An entropy bound for a polygonal well

A particle in the plane has H = −∇² + N² (ħ²/2m = 1), where N = max[|−3x − 3y|, |x − 3y|, |3x + y|]. Enclose its lowest energy E₀.

Bounds are rounded outwards (lower ones down, upper ones up). Percentage gaps come from the rounded numbers as printed.

Cut the polygon N ≤ 1 into triangles from the origin, which come in opposite pairs. Half of the polygon's sides are
  −3x − 3y = 1 from (−1/3, 0) to (0, −1/3): area 1/18, |∇N|² = 18
  x − 3y = 1 from (0, −1/3) to (2/5, −1/5): area 1/15, |∇N|² = 10
  3x + y = 1 from (2/5, −1/5) to (1/3, 0): area 1/30, |∇N|² = 10
So its area is A = 2(1/18 + 1/15 + 1/30) = 14/45, and |∇N|² has the mean μ = 2(1 + 2/3 + 1/3)/(14/45) = 90/7.

The logarithmic Sobolev inequality and Gibbs's principle give βE₀ ≥ 2 + ln(πβ/Z) for every β > 0, where Z = ∫exp(−βN²) = A/β. The best β makes the right side 2. The logarithmic Sobolev bound is E₀ ≥ 2√(π/A) = 2√(45π/14) = 3√70·√π/7 > 6.35.

A maximum exceeds an average, so N² ≥ (2/3)(−3x − 3y)² + (1/3)(x − 3y)² = 19x²/3 + 10xy + 9y². With that oscillator's matrix M, E₀ ≥ √(tr M + 2√det M) = √(46/3 + 2√32) = √(46/3 + 8√2) > 5.16, which is worse.

The state exp(−aN²/2) has the energy μa + 1/a. The best width of the trial state gives E₀ ≤ 2√μ = 2√(90/7) = 6√70/7 < 7.18.

So 6.35 ≤ E₀ ≤ 7.18, a gap of 12% of the upper bound. A grid gives about 6.58 (uncertified).